Sturmian bounds for BeLiH₆¹²⁺ as a piece of the face-centred cubic lattice

Nuclei 1–8, of charges 3, 4, 1, 1, 1, 1, 1, 1, are fixed at (0,1,1), (1,0,1), (2,0,0), (2,0,2), (2,1,1), (2,2,0), (2,2,2) and (3,2,1), in units of 0.5/√2. An electron in ℝ³, at distances r₁, …, r₈ from them, has H = −½Δ − 3/r₁ − 4/r₂ − 1/r₃ − … − 1/r₈ in atomic units. We enclose its ground energy E.

Bounds are rounded outwards (lower ones down, upper ones up), and the ratios Mv/v up for E's lower bound and down for its upper one. Gaps and percentages of −E come from the printed bounds.

The point group Cs makes the sites within {3,4} and {6,7} equivalent. The table gives the distances Rᵢⱼ, the potential of the other charges Zⱼ, and ⟨H⟩ (rounded up) in each nucleus's own 1s orbital. Distances, overlaps and matrices are shown rounded, but used unrounded.
site | to 1 | to 2 | to 3 | to 4 | to 5 | to 6 | to 7 | to 8 | Σ Zⱼ/Rᵢⱼ | 1s energy
1 | 0 | 0.5 | 0.866 | 0.866 | 0.707 | 0.866 | 0.866 | 1.12 | 14.9 | −18.2
2 | 0.5 | 0 | 0.5 | 0.5 | 0.5 | 0.866 | 0.866 | 1 | 15.3 | −22.6
3 | 0.866 | 0.5 | 0 | 0.707 | 0.5 | 0.707 | 1 | 0.866 | 18.4 | −10.4
5 | 0.707 | 0.5 | 0.5 | 0.5 | 0 | 0.5 | 0.5 | 0.5 | 22.2 | −11.0
6 | 0.866 | 0.866 | 0.707 | 1 | 0.5 | 0 | 0.707 | 0.5 | 15.9 | −10.0
8 | 1.12 | 1 | 0.866 | 0.866 | 0.5 | 0.5 | 0.5 | 0 | 15.0 | −9.72
Site 2 gives E ≤ −22.6, and merging all 13 units of charge gives E ≥ −84.5.

In the inner product of −½Δ + k²/2, k/rᵢ = Σₙ Pᵢₙ/n, where Pᵢₙ projects on the n² Sturmians of shell n about site i (hydrogen orbitals, all with exponent k). So H ≥ −k²/2 exactly when K = Σ ZᵢPᵢₙ/n is at most k (Birman–Schwinger). Past shell N, replacing 1/n by 1/(N+1) raises K and gives a lower bound on E, while replacing it by 0 gives an upper bound. As Σₙ Pᵢₙ = 1, either leaves a finite matrix.

For N = 1, K ≤ 6.5 + ½Σ ZᵢPᵢ₁, and that sum's nonzero eigenvalues are those of Mᵢⱼ = S(Rᵢⱼ)Zⱼ, with the overlap S(R) = (1+kR)e^(−kR). For a positive v, the top one lies between the least and greatest (Mv)ᵢ/vᵢ (Collatz–Wielandt). At k = 8.7, S(0.5) = 0.069, S(0.707) = 0.015, S(0.866) = 0.0046, S(1) = 0.0016 and S(1.12) = 0.00064. Here are M, with its columns summed over equivalent sites, and a v:
M | 1 | 2 | 3,4 | 5 | 6,7 | 8 | v | Mv/v
1 | 3 | 0.276 | 0.009 | 0.015 | 0.009 | 0.001 | 1 | 3.587
2 | 0.207 | 4 | 0.138 | 0.069 | 0.009 | 0.002 | 2 | 4.213
3 | 0.014 | 0.276 | 1.015 | 0.069 | 0.017 | 0.005 | 1 | 1.672
5 | 0.046 | 0.276 | 0.138 | 1 | 0.138 | 0.069 | 1 | 1.944
6 | 0.014 | 0.018 | 0.017 | 0.069 | 1.015 | 0.069 | 1 | 1.221
8 | 0.002 | 0.006 | 0.009 | 0.069 | 0.138 | 1 | 1 | 1.232
So K ≤ 6.5 + 4.213/2 ≤ 8.7, and E ≥ −37.845.
For the upper bound, K ≥ Σ ZᵢPᵢ₁. At k = 4.9, S(0.5) = 0.298, S(0.707) = 0.140, S(0.866) = 0.075, S(1) = 0.044 and S(1.12) = 0.027. Here are M, with its columns summed over equivalent sites, and a v:
M | 1 | 2 | 3,4 | 5 | 6,7 | 8 | v | Mv/v
1 | 3 | 1.191 | 0.151 | 0.140 | 0.151 | 0.027 | 6 | 4.984
2 | 0.893 | 4 | 0.595 | 0.298 | 0.151 | 0.044 | 9 | 4.947
3 | 0.226 | 1.191 | 1.140 | 0.298 | 0.184 | 0.075 | 3 | 5.647
5 | 0.419 | 1.191 | 0.595 | 1 | 0.595 | 0.298 | 4 | 4.977
6 | 0.226 | 0.301 | 0.184 | 0.298 | 1.140 | 0.298 | 1 | 7.244
8 | 0.081 | 0.176 | 0.151 | 0.298 | 0.595 | 1 | 1 | 5.306
So K reaches 4.947 ≥ 4.9, and E ≤ −12.005.

More shells, with k tuned, give these bounds in interval arithmetic. Only functions invariant under Cs are needed, as the ground state is positive.
N | functions | tail 13/(N+1) | lower | upper | gap/(−E) | time
1 | 6 | 13/2 | −36.5 | −12.3 | 103% | 40 ms
2 | 26 | 13/3 | −26.9 | −17.5 | 40% | 30 ms
3 | 68 | 13/4 | −24.7 | −21.1 | 15% | 40 ms
4 | 140 | 13/5 | −24.1 | −22.6 | 6.4% | 60 ms
6 | 406 | 13/7 | −23.79 | −23.40 | 1.7% | 0.2 s
8 | 888 | 13/9 | −23.72 | −23.54 | 0.76% | 0.9 s
10 | 1650 | 13/11 | −23.688 | −23.592 | 0.41% | 4.8 s
From N = 6 to 10 the gap falls like N^−2.7. The upper bound passes site 2's −22.6 by N = 6. An uncertified Ritz calculation in 371 Gaussians gives −23.652.

A cut only misprices the weight beyond it. Here, uncertified, are the N = 10 trial state's weights ⟨Pᵢₙ⟩ in percent, the Gaussians' ⟨1/rᵢ⟩ = −∂E/∂Zᵢ, and the same derivative of the N = 2 lower bound.
site | n=1 | 2 | 3 | 4 | 5 | 6 | n>6 | ⟨1/rᵢ⟩ | at N=2
1 | 18.6 | 34.1 | 32.0 | 9.1 | 2.4 | 1.1 | 2.7 | 2.34 | 2.86
2 | 69.8 | 24.8 | 4.2 | 0.5 | 0.3 | 0.1 | 0.3 | 4.01 | 5.73
3 | 6.7 | 29.9 | 40.6 | 14.7 | 3.2 | 1.5 | 3.4 | 1.89 | 2.35
5 | 13.0 | 37.1 | 34.6 | 8.2 | 2.8 | 1.1 | 3.2 | 2.18 | 2.45
6 | 1.0 | 8.0 | 25.7 | 34.1 | 16.2 | 5.1 | 9.9 | 1.28 | 2.07
8 | 0.4 | 3.6 | 14.8 | 29.5 | 26.4 | 10.2 | 15.1 | 1.09 | 2.05
So ⟨−½Δ⟩ ≈ −23.65 + 3×2.34 + 4×4.01 + 2×1.89 + 2.18 + 2×1.28 + 1.09 ≈ 9.0. Cutting only some sites from 8 shells to 2 drops the lower bound from −23.72 to −24.60 for {6,7} (3.7% of −E), −24.28 for {8} (2.4%), −24.08 for {1} (1.5%), −24.03 for {3,4} (1.3%), −23.83 for {5} (0.47%) and −23.76 for {2} (0.17%).

Multiplying every length by t, at N = 8, with the nuclear repulsion U ≥ 105.9/t:
t | E | gap/(−E) | E + U at least
0.25 | [−51.092, −51.057] | 0.069% | 372
0.5 | [−35.888, −35.824] | 0.18% | 175
0.75 | [−28.27, −28.16] | 0.39% | 112
1 | [−23.72, −23.54] | 0.76% | 82.1
1.25 | [−20.73, −20.46] | 1.3% | 63.9
1.5 | [−18.65, −18.27] | 2.1% | 51.9
2 | [−16.08, −15.35] | 4.8% | 36.8
E rises with t (Lieb–Simon), so each row's lower bound holds out to the next, starting from −84.5 at t = 0. That keeps E + U above Be³⁺'s −8 for all t ≤ 2.